The saturation field of the spin-1 Heisenberg cross-coupled ladder

Each cell n ∈ ℤ has spins aₙ and bₙ of length 1 (ħ = 1), and

H = H₀ − h Sᶻ_total, with H₀ = Σₙ [aₙ·aₙ₊₁ + bₙ·bₙ₊₁ + aₙ·bₙ + 2 (aₙ·bₙ₊₁ + bₙ·aₙ₊₁)].

Bracket h_sat, the least h at which the polarized state is a ground state.

Upper bounds are rounded up, after adding a tiny safety margin.

The polarized state has ⟨H₀⟩ = 3 × 1 + 2 × 2 × 1 = 7 per cell. A magnon (one spin lowered by a step) of momentum k costs an eigenvalue of h + T, where the Hermitian matrix T has

T_aa = −7 + 2 cos k, T_bb = −7 + 2 cos k, T_ab = 1 + 4 cos k.

With u = cos k, det(h + T) = (h − 2u − 8)(h + 6u − 6). This is h(h − 10) at k = 0 and (h − 6)(h − 12) at k = π. Over all k, the largest root in h occurs at k = π. Below it a magnon lowers the energy, so h_sat ≥ h₁ = 12, where det(h + T) = −12(u − 2)(u + 1).

For each spin let ν = s − Sᶻ and β = S⁺/√(2s). Then, summing the quadratic form over sites, H = const + β†(h + T)β + V, with

V = Σₙ [ν(aₙ)ν(aₙ₊₁) + ν(bₙ)ν(bₙ₊₁) + ν(aₙ)ν(bₙ) + 2 [ν(aₙ)ν(bₙ₊₁) + ν(bₙ)ν(aₙ₊₁)] + (h − 7) ν(aₙ)(ν(aₙ) − 1)/2 + (h − 7) ν(bₙ)(ν(bₙ) − 1)/2].

Every part is nonnegative at h₁, so h_sat = h₁ exactly.

For comparison, H is the sum of the translates of

K = a₁·a₂ + b₁·b₂ + (1/2) (a₁·b₁ + a₂·b₂) + 2 (a₁·b₂ + b₁·a₂) − h[(1/2) (aᶻ₁ + aᶻ₂ + bᶻ₁ + bᶻ₂)],

whose polarized state lies below all its states with 1, 2, 3 and 4 magnons beyond h ≈ 12.00000, 10.675, 9.194 and 7.729 respectively (no larger number needs more than the highest of these), so h_sat ≤ 12.00001.

With coupling g on aₙ·bₙ₊₁ + bₙ·aₙ₊₁, the cluster a₁…b₃ confirms each h₁ as h_sat to 0.00001:

g | h₁ | reached at
−2 | 6 | k = π
0.5 | 6 | k = π
1 | 8 | k = π
3 | 16 | k = π
4 | 20 | k = π
6 | 28 | k = π